¹²B in the p3/2–p1/2 shell model with pairing and quadrupole forces

¹²B is modelled as three protons and five neutrons outside an inert ⁴He core, in the finite basis of the orbits 0p3/2 and 0p1/2 at ε = 0 and 3 MeV. They interact only through isovector pairing of time-reversed states, with G = 1.5 MeV (so that a J = 0 pair in one orbit gains (j + ½)G), and the force −1.5 MeV·(r₁r₂/b²)² P₂(cos θ₁₂) between distinct nucleons, for oscillator orbitals of length b. Bound the ground-state energy E, the lowest of 28 levels.

After allowing for any numerical error, bounds are rounded outwards (lower ones down, upper ones up). Gaps come from the printed numbers, and each set of other percentages is rounded to sum to 100%.

Diagonal elements of the interaction V, in MeV:
p3/2–p3/2, J = 0…3: −4.88, −0.38, 1.13, −0.38
p3/2–p1/2, J = 1, 2: −1.88, −0.38 (T = 0) and 1.88, 0.38 (T = 1)
p1/2–p1/2, J = 0, 1: −1.50, 0
Between J = 0 pairs in p3/2, p1/2, V ≈ [−4.88, −4.77; −4.77, −1.50].

Average over all determinants of protons (p3/2)³, neutrons (p3/2)⁴ (p1/2)¹. Pair counts times means of the unrounded V, isospin 0 then 1, are 7.5·(−0.375) + 13.5·0.125 for p3/2–p3/2 and 1.5·(−0.938) + 5.5·0.938 for p3/2–p1/2. With Σε = 3, this centroid gives E ≤ 5.63.

H is the sum over 28 pairs of V + (ε₁ + ε₂)/7, whose lowest eigenvalues, with their (J, T), are at least −7.980 (0, 1), −3.474 (1, 0), −0.376 (3, 0) and −0.109 (2, 1). So E ≥ 28·(−7.980) ≥ −223.44. By Yang's bound one pair state holds at most 8·6/(2·12) = 2 pairs, so filling the multiplets gives E ≥ 6·(−7.980) + 6·(−3.474) + 14·(−0.376) + 2·(−0.109) ≥ −74.21.

Minimizing ⟨H⟩ over two-body density matrices that obey necessary conditions gives a lower bound. Coupled to good angular momentum, the matrix has 15 entries, with ⟨T²⟩ ≥ 2. D, Q and G require ⟨O†O⟩ ≥ 0 for O = aa, a†a† and a†a, and T1 and T2 require ⟨O†O + OO†⟩ ≥ 0 for a†a†a† and a†a†a, in blocks labelled by the rank and isospin of O. Where a row's optimum clearly violates a block not yet imposed, one is named. The last row gives up isospin averaging, to fix exactly Z = 3 valence protons.
conditions | blocks, largest size | E ≥ | gap | violated eigenvalue | time
D | 6, 3 | −223.44 | 5670% | G(1, 0): −4.2 | 10 ms
DQ | 12, 3 | −39.06 | 1026% | G(1, 0): −0.86 | 20 ms
DG | 14, 4 | −10.24 | 300% | Q(1, 0): −0.12 | 30 ms
DQG | 20, 4 | −8.01 | 244% | T2(3/2, 1/2): −0.039 | 30 ms
+T1 | 27, 5 | −8.01 | 244% | T2(3/2, 1/2): −0.039 | 40 ms
+T2 | 36, 17 | −7.20 | 223% | – | 90 ms
+sharp Z | 40, 33 | −0.37 | 51% | – | 0.2 s
From above, Hartree–Fock (0.2 s) gives 5.13 and diagonalization (28 states, 9 ms) gives 1.66. So −0.37 ≤ E ≤ 1.66 MeV, with the lower bound from the +sharp Z row, whose own certificate isn't printed. Gaps to that upper bound are shares of 3.97 MeV, the trial state's gain below the centroid.

In the trial state, the DQG certificate's squares make up its gap of 9.67 MeV (G 97%, Q 3%). Of its 8 G blocks, these matter most. Listed, from unrounded values, are the lowest eigenvalue at the DQ optimum, the MeV lost if the block is dropped, its squares' value in the trial state, and the main transitions in its leading square.
block | eigenvalue | loss | value | transitions
(1, 0) | −0.86 | 14 | 7.91 | 67% p3/2→p3/2, 23% p1/2→p3/2, 10% p3/2→p1/2
(2, 0) | −0.70 | 2.3 | 0.67 | 66% p1/2→p3/2, 34% p3/2→p1/2
(3, 0) | −0.57 | 0.44 | 0.78 | 100% p3/2→p3/2

The orbits' occupations (uncertified), and the number of pairs in the fullest J = 0 isotriplet, with I the total spin:
optimum | p3/2 | p1/2 | pairs | ⟨I²⟩
DQ | 5.71 | 2.29 | 6.95 | −19.7
DQG | 5.93 | 2.07 | 3.01 | 0.0
+T1 | 5.93 | 2.07 | 3.01 | 0.0
+T2 | 6.09 | 1.91 | 2.87 | 0.0
Hartree–Fock | 6.70 | 1.30 | 2.10 | 4.4
diagonalization | 6.32 | 1.68 | 2.12 | 2.0

Neighbouring nuclei, with the same H, have these two lower bounds and upper bound:
nucleus | DQG | +T2, proton number fixed exactly | E ≤
¹⁰B | −20.90 | −14.18 | −13.33
¹¹B | −16.92 | −11.88 | −9.05
¹²B | −8.01 | −0.37 | 1.66
Removing a neutron from ¹²B changes E by −13.54 to −8.68 MeV.